Bounds on ground-state correlations in the Kondo lattice model on the chain at n = 1/2

Spin-½ electrons move on an infinite one-dimensional lattice. Each site i also has a localized spin ½, labelled i′. The bonds are j–(j+1). Each site has two bonds.

  H = −Σ_bonds t T_ij + Σ_sites J_K S_i·S_i′,

with T_ij = Σ_σ (c†_iσ c_jσ + h.c.), n_i = n_i↑ + n_i↓ and S_i the spin at i. Here t = 1 and J_K = −8. There are n = 1/2 electrons per site, and e is the ground-state energy per site. What can be proved about ⟨S_0·S_0′⟩ and ⟨T_01⟩ and about other local means, in any ground state averaged over the translations and point symmetries of H?

Bounds and proved ranges are rounded outwards (lower ends down, upper ends up), and a tiny safety margin can shift even round values. Percentages and ratios come from the printed numbers.

Averaging also over spin rotations changes none of the means bounded here. The state's expectation values (moments) have the given density, and obey four more kinds of constraint. Minimizing and maximizing a mean over all symmetric moments that do so is a semidefinite program, whose dual certifies the range.

Positivity: ⟨O†O⟩ ≥ 0 for every O on one bond, and for all linear combinations of the following. Operators are taken from windows: those of radius 0 to 3, counted in bonds, around the site 0 hold 1, 3, 5 and 7 sites. The largest supplies c_i; {b_i, S_i′ c_i}. That of radius 2 supplies S_i; {n_i, n_i², S_i S_i′}; c_i c_i; c†_i c_j; c_i c_j; ñ_i c_j; S_i c_j; c†_i c_j c_j; S_i S_j; c†_i c_j c_k; ñ_i c_l. Here a pair i, j is a bond; a triple i, j, k is any three connected sites; l is two bonds from i; ñ_i = n_i − 1; b_iσ = (2n_i,−σ − 1)c_iσ. Adjoints and all spin components are included, and an index may be primed. These involve 721 moments and give e ≥ −1.7182.

Energy: a ground state lies below every trial state. Uncorrelated sites, filled at random so as to minimize just the on-site terms, have energy −1. A Fermi sea among frozen local spins (a net spin of 0.75 per site) gives e ≤ −1.6366. Matrix-product states of bond dimension 16, 40 and 100 give e ≤ −1.6516, −1.6557 and −1.6573. So the moments' energy is held below −1.6573.

Stationarity: ⟨[H, O]⟩ = 0 for every number-conserving O. A search among O of low degree gave 16 independent equations with no new moments, raising the bound to −1.7166.

Stability: the state is a ground state of H − μN for some chemical potential μ, so ⟨O†[H − μN, O]⟩ ≥ 0. This is imposed for linear combinations of one-site operators from the window of radius 2. Since μ is unknown, they have to conserve N. For Hermitian O it is the sum rule ⟨[O, [H, O]]⟩ ≥ 0, and with d_i = n_i↑ n_i↓ and X_ij = Σ_σ (c†_iσ c_jσ + h.c.) n_i,−σ:
  O = n_0 gives 2⟨T_01⟩ ≥ 0;
  O = d_0 gives 2⟨X_01⟩ ≥ 0;
  O = Sᶻ_0 gives (16/3)⟨S_0·S_0′⟩ + 0.5⟨T_01⟩ ≥ 0.

The table has the proved ranges as constraints are added, and then as some are weakened again.
constraints | ⟨S_0·S_0′⟩ | ⟨T_01⟩ | seconds
single bonds and energy | 0.0821 to 0.1251 | 0.657 to 1.001 | 0.1
positivity and energy | 0.1010 to 0.1251 | 0.657 to 0.849 | 4
+ stationarity | 0.1078 to 0.1251 | 0.657 to 0.795 | 4
+ stability | 0.1078 to 0.1251 | 0.657 to 0.795 | 4
all four, with the mean-field ceiling −1.6366 | 0.1051 to 0.1251 | 0.636 to 0.796 | 3
no energy ceiling | −0.0001 to 0.1251 | −0.001 to 0.796 | 3
no energy ceiling and no stability | −0.3729 to 0.1251 | −0.807 to 0.797 | 3
For ⟨S_0·S_0′⟩, stationarity narrows the range by 28%. With no ceiling it is 7.2 times as wide, and there stability cuts 75% of the range. For ⟨T_01⟩, stationarity narrows the range by 28%. With no ceiling it is 5.8 times as wide, and there stability cuts 50% of the range.

With all constraints, and P_ij = c†_i↑ c†_i↓ c_j↓ c_j↑ + h.c., the proved ranges are these, beside uncertified values.
mean | bonds apart | proved range | best trial state | mean field
⟨d_0⟩ | 0 | 0.000 to 0.030 | 0.012 | 0.000
⟨T_01⟩ | 1 | 0.657 to 0.795 | 0.721 | 0.637
⟨T_02⟩ | 2 | −0.007 to 0.585 | 0.334 | 0.000
⟨T_03⟩ | 3 | −0.426 to 0.374 | 0.112 | −0.212
⟨S_0·S_0′⟩ | 0 | 0.1078 to 0.1251 | 0.1170 | 0.1250
⟨S_0′·S_1′⟩ | 1 | −0.258 to 0.250 | 0.036 | 0.250
⟨S_0·S_1⟩ | 1 | −0.088 to 0.038 | −0.040 | 0.037
⟨S_0′·S_2′⟩ | 2 | −0.665 to 0.250 | −0.292 | 0.250
⟨S_0·S_2⟩ | 2 | −0.166 to 0.070 | −0.059 | 0.063
⟨S_0·S_3⟩ | 3 | −0.218 to 0.214 | −0.018 | 0.060
⟨S_0′·S_3′⟩ | 3 | −0.682 to 0.250 | −0.120 | 0.250
⟨n_0 n_1⟩ | 1 | 0.098 to 0.211 | 0.147 | 0.149
⟨n_0 n_2⟩ | 2 | 0.157 to 0.313 | 0.234 | 0.250
⟨n_0 n_3⟩ | 3 | 0.118 to 0.370 | 0.242 | 0.239
⟨P_01⟩ | 1 | −0.012 to 0.050 | 0.018 | 0.000
⟨P_02⟩ | 2 | −0.035 to 0.053 | 0.007 | 0.000

The sign of the spin correlation is ferromagnetic for ⟨S_0·S_0′⟩, and left open for ⟨S_0′·S_1′⟩, ⟨S_0·S_1⟩, ⟨S_0′·S_2′⟩, ⟨S_0·S_2⟩, ⟨S_0·S_3⟩ and ⟨S_0′·S_3′⟩. The ranges exclude the mean-field value of ⟨T_01⟩. The energy itself is known to 9.0% of the 0.6573 gained over the uncorrelated sites: −1.7166 ≤ e ≤ −1.6573.